Cutting an acyclic C₁₃H₁₅ cation into fragments: lower bounds in the extended Hubbard model

The neutral parent is C₁₃H₁₅, with the SMILES [CH2]C(=C)C=CC(C=CC=C)=CC=C. Its 13 carbons, numbered in that order, have one π orbital each, and the 12 bonds are 1–2–3, 4–5–…–10, 11–12–13, 2–4 and 6–11. The Hamiltonian is H = −t Σ hᵢⱼ + U Σ nᵢ↑nᵢ↓ + V Σ (nᵢ − 1)(nⱼ − 1), where hᵢⱼ = Σσ (c†ᵢσ cⱼσ + h.c.) hops along a bond. Here t = 1, U = 8 and V = 1.5 on the bonds, so energies are in units of t.

We bound E₀, the lowest energy of this finite lattice model with 12 π electrons, using interacting pieces of at most five atoms.

Bounds are rounded outwards (lower ones down, upper ones up). Gaps and percentages come from the printed numbers.

From above, the best determinant found, with Sᶻ = 1, gives −4.682 and a matrix-product state of bond dimension 200 gives E₀ ≤ −6.278, with a hopping energy of −9.66. For a lower bound, put xᵢ = nᵢ − 1 and qᵢ = xᵢ²/2. Since Σxᵢ = −1, the on-site terms equal 8Σqᵢ − 4, and any multiple μ(Σxᵢ + 1) can be subtracted. If H is cut into pieces, E₀ is at least the sum of their lowest eigenvalues, each taken over all electron numbers N and spins S (Anderson's bound).

Start with the bonds. Each term is shared equally among those of the 12 pieces that contain it. Here μ = −3.6, which leaves a constant of −0.4. Like pieces share a row.

piece | how many | N, S | energy ≥
−h₁₂ + 8q₁ + (8/3)q₂ + 3.6x₁ + 1.2x₂ + 1.5x₁x₂ | 2 | 2, 0 | −1.073
−h₂₄ + (8/3)q₂ + 4q₄ + 1.2x₂ + 1.8x₄ + 1.5x₂x₄ | 4 | 2, 0 | −1.318
−h₄₅ + 4(q₄ + q₅) + 1.8(x₄ + x₅) + 1.5x₄x₅ | 4 | 2, 0 | −1.109
−h₉,₁₀ + 4q₉ + 8q₁₀ + 1.8x₉ + 3.6x₁₀ + 1.5x₉x₁₀ | 2 | 2, 0 | −0.845

So E₀ ≥ −0.4 − 2×1.073 − 4×1.318 − 4×1.109 − 2×0.845 = −13.944. The pieces' ground states disagree: ⟨q₄⟩ is 0.117 in {4, 5} but 0.155 in {2, 4} (the symmetry-averaged trial state has 0.096). Moving a little of a term to the piece where it contributes the higher energy raises the sum.

The next table tunes the shares, then adds a free-electron piece that spans the whole graph (its minimum is −Σ|one-electron levels|), and then lets overlapping pieces trade terms Sᵢ·Sⱼ, xᵢxⱼ and longer hops that cancel in the sum. Each entry has its own tuned μ. A piece that lies inside a larger one is dropped.

pieces | how many | atoms in each | equal | tuned | free piece | trades | gap/hopping energy | seconds
bonds | 12 | 2 | −13.83 | −13.66 | −11.64 | −11.64 | 56% | 2.0
stars (an atom and its neighbours) | 9 | 3–4 | −8.49 | −7.54 | −7.54 | −7.53 | 13% | 3.7
connected triples | 13 | 3 | −9.15 | −8.31 | −8.31 | −8.27 | 21% | 4.2
connected sets of four | 14 | 4 | −8.87 | −7.15 | −7.15 | −7.08 | 8.3% | 12
bonds with all their neighbours | 8 | 4–5 | −8.29 | −6.83 | −6.83 | −6.79 | 5.3% | 13

For the bonds with all their neighbours, the three steps remove 73%, 0% and 2% of the equal shares' gap.

Here is a whole certificate on the bonds with all their neighbours, with the shares from the column “tuned” rounded. Here μ = −2.8, which leaves a constant of −1.2. Three pieces are left with no terms. A piece's slack is its mean in the trial state less its bound.

piece | copies | N, S | energy ≥ | slack
−(h₁₂ + h₂₃ + h₂₄) − 0.6h₄₅ + 8(q₁ + q₂ + q₃) + 6.4q₄ + 2.7q₅ + 2.8(x₁ + x₂ + x₃) + 2.1x₄ + x₅ + 1.5(x₁x₂ + x₂x₃ + x₂x₄) + 0.8x₄x₅ | 1 | 4, 0 | −1.476 | 0.072
−0.4(h₄₅ + h₆₇ + h₆,₁₁) − 0.7h₅₆ + 1.6q₄ + 4.2q₅ + 3.9q₆ + 1.3q₇ + 1.4q₁₁ + 0.7x₄ + 1.5x₅ + 1.4x₆ + 0.4(x₇ + x₁₁) + 0.7(x₄x₅ + x₆x₇) + x₅x₆ + 0.6x₆x₁₁ | 1 | 4, 1 | −1.063 | 0.194
−0.3(h₅₆ + h₆,₁₁ + h₇₈) − 0.6h₆₇ + 1.1q₅ + 3.3q₆ + 3.8q₇ + 1.4q₈ + 1.2q₁₁ + 0.3x₅ + 1.1x₆ + 1.2x₇ + 0.6x₈ + 0.4x₁₁ + 0.5x₅x₆ + 0.8x₆x₇ + 0.6x₆x₁₁ + 0.7x₇x₈ | 1 | 4, 1 | −0.747 | 0.159
−0.3h₆,₁₁ − (h₁₁,₁₂ + h₁₂,₁₃) + 0.8q₆ + 5.4q₁₁ + 8(q₁₂ + q₁₃) + 0.3x₆ + 2x₁₁ + 2.8(x₁₂ + x₁₃) + 0.3x₆x₁₁ + 1.5(x₁₁x₁₂ + x₁₂x₁₃) | 1 | 4, 0 | −1.104 | 0.100
−0.7h₇₈ − (h₈₉ + h₉,₁₀) + 2.9q₇ + 6.6q₈ + 8(q₉ + q₁₀) + 1.2x₇ + 2.2x₈ + 2.8(x₉ + x₁₀) + 0.8x₇x₈ + 1.5(x₈x₉ + x₉x₁₀) | 1 | 4, 0 | −1.283 | 0.069

So E₀ ≥ −1.2 − 1.476 − 1.063 − 0.747 − 1.104 − 1.283 = −6.873. The slacks add up to 0.594, which is this certificate's gap up to rounding, and 33% of that lies in the piece on {4, 5, 6, 7, 11}. The best entry in the table of all the cuts gives −6.79 ≤ E₀ ≤ −6.278.